A one-dimensional mixture of three Bose gases and one Fermi gas with contact repulsion

Spinless particles fill an infinite line, with ħ = 1, total density 1 and pair potentials λc δ(x − x′). We bound the ground-state energy per particle, E, at λ = 0.05, 0.1, 0.5 and 5.

Species | Density | Mass | c with A | c with B | c with C | c with D
A (boson) | 0.2 | 1 | 6 | 3 | 1 | 0
B (boson) | 0.3 | 1 | 3 | 4 | 2 | 1
C (boson) | 0.4 | 2 | 1 | 2 | 2 | 1
D (fermion) | 0.1 | 1 | 0 | 1 | 1 | –

Bounds on E and e(γ) are rounded outwards (lower ones down, upper ones up). Gaps come from the printed numbers.

A Lieb–Liniger gas of density n, inverse mass μ and coupling g has the energy density μn³e(γ)/2, with γ = g/(μn). Here e rises from γ at weak coupling to π²/3, and is enclosed from its integral equation, at the unrounded γ. The lowest state of any symmetry is bosonic, so this is a lower bound for any set of species that share μ and g. Split H into such pieces, where the μ's of those that hold a species add to at most its 1/mass, and the g's of those that hold a pair to at most its λc. The pieces' energies add to a lower bound. Like fermions never meet, so their coupling counts as ∞.

λ | Piece | n | μ | g | γ | e(γ) ≥ | Energy
0.05 | ABC | 0.9 | 0.26 | 0.05 | 0.214 | 0.17470 | 0.016556
0.05 | BCD | 0.8 | 0.24 | 0.05 | 0.260 | 0.20838 | 0.012803
0.05 | AB | 0.5 | 0.5 | 0.1 | 0.400 | 0.30291 | 0.009466
0.05 | A | 0.2 | 0.24 | 0.15 | 3.13 | 1.3843 | 0.001329
0.05 | D | 0.1 | 0.76 | ∞ | ∞ | 3.2898 | 0.001250
So E ≥ 0.04140.
0.1 | ABC | 0.9 | 0.25 | 0.1 | 0.444 | 0.3313 | 0.03019
0.1 | BCD | 0.8 | 0.25 | 0.1 | 0.500 | 0.3659 | 0.02342
0.1 | AB | 0.5 | 0.5 | 0.2 | 0.800 | 0.5371 | 0.01678
0.1 | A | 0.2 | 0.25 | 0.3 | 6.00 | 1.918 | 0.00192
0.1 | D | 0.1 | 0.75 | ∞ | ∞ | 3.289 | 0.00123
So E ≥ 0.0735.
0.5 | ABC | 0.9 | 0.27 | 0.5 | 2.06 | 1.070 | 0.1053
0.5 | BCD | 0.8 | 0.23 | 0.5 | 2.72 | 1.275 | 0.0751
0.5 | AB | 0.5 | 0.5 | 1 | 4.00 | 1.584 | 0.0495
0.5 | A | 0.2 | 0.23 | 1.5 | 32.6 | 2.922 | 0.0027
0.5 | D | 0.1 | 0.77 | ∞ | ∞ | 3.289 | 0.0013
So E ≥ 0.233.
5 | ABC | 0.9 | 0.38 | 5 | 14.6 | 2.556 | 0.3540
5 | BCD | 0.8 | 0.12 | 5 | 52.1 | 3.051 | 0.0937
5 | AB | 0.5 | 0.5 | 10 | 40.0 | 2.984 | 0.0933
5 | A | 0.2 | 0.12 | 15 | 625 | 3.268 | 0.0016
5 | D | 0.1 | 0.88 | ∞ | ∞ | 3.289 | 0.0014
So E ≥ 0.544.

From above, a group of species shares one Lieb–Liniger wavefunction, with μ averaged over its particles and g over its pairs. Groups that overlap are independent, and add the mean field λc n n′ for each two of their species. Separate domains divide the line; n is then the density inside one, and its energy is weighted by its share.

λ | Group | Domain (share) | n | μ | g | γ | e(γ) ≤ | Energy
0.05 | A | 1 (1) | 0.2 | 1 | 0.3 | 1.50 | 0.8624 | 0.003450
0.05 | BC | 1 (1) | 0.7 | 5/7 | 29/245 | 0.237 | 0.1915 | 0.023459
0.05 | D | 1 (1) | 0.1 | 1 | ∞ | ∞ | 3.290 | 0.001645
Mean field adds 0.016500, so E ≤ 0.04506.
0.1 | A | 1 (1) | 0.2 | 1 | 0.6 | 3.00 | 1.353 | 0.00541
0.1 | BC | 1 (1) | 0.7 | 5/7 | 58/245 | 0.473 | 0.3496 | 0.04283
0.1 | D | 1 (1) | 0.1 | 1 | ∞ | ∞ | 3.290 | 0.00165
Mean field adds 0.03300, so E ≤ 0.0829.
0.5 | A | 1 (0.61) | 20/61 | 1 | 3 | 9.15 | 2.247 | 0.0242
0.5 | C | 1 (0.61) | 40/61 | 0.5 | 1 | 3.05 | 1.366 | 0.0587
0.5 | D | 1 (0.61) | 10/61 | 1 | ∞ | ∞ | 3.290 | 0.0044
0.5 | B | 2 (0.39) | 10/13 | 1 | 2 | 2.60 | 1.242 | 0.1102
Mean field adds 0.0984, so E ≤ 0.296.
5 | A | 1 (0.26) | 10/13 | 1 | 30 | 39.0 | 2.9777 | 0.1762
5 | D | 1 (0.26) | 5/13 | 1 | ∞ | ∞ | 3.2899 | 0.0243
5 | B | 2 (0.36) | 5/6 | 1 | 20 | 24.0 | 2.8066 | 0.2924
5 | C | 3 (0.38) | 20/19 | 0.5 | 10 | 19.0 | 2.6991 | 0.2991
So E ≤ 0.792.

Method | λ = 0.05 | λ = 0.1 | λ = 0.5 | λ = 5
E ≥, pieces of one species (0.03 s per λ) | 0.01721 | 0.0279 | 0.067 | 0.105
E ≥, pieces of up to two species (0.09 s) | 0.03310 | 0.0574 | 0.171 | 0.347
E ≥, pieces of up to three species (0.1 s) | 0.04140 | 0.0735 | 0.233 | 0.544
E ≥, pieces of up to four species (0.1 s) | 0.04140 | 0.0735 | 0.233 | 0.544
E ≤, all independent | 0.04572 | 0.0850 | 0.353 | 2.956
E ≤, one group | 1.31595 | 1.3160 | 1.316 | 1.316
E ≤, all apart | 0.09947 | 0.1649 | 0.479 | 1.085
E ≤, best grouping | 0.04506 | 0.0829 | 0.296 | 0.792
best gap/upper bound | 8.1% | 11% | 21% | 31%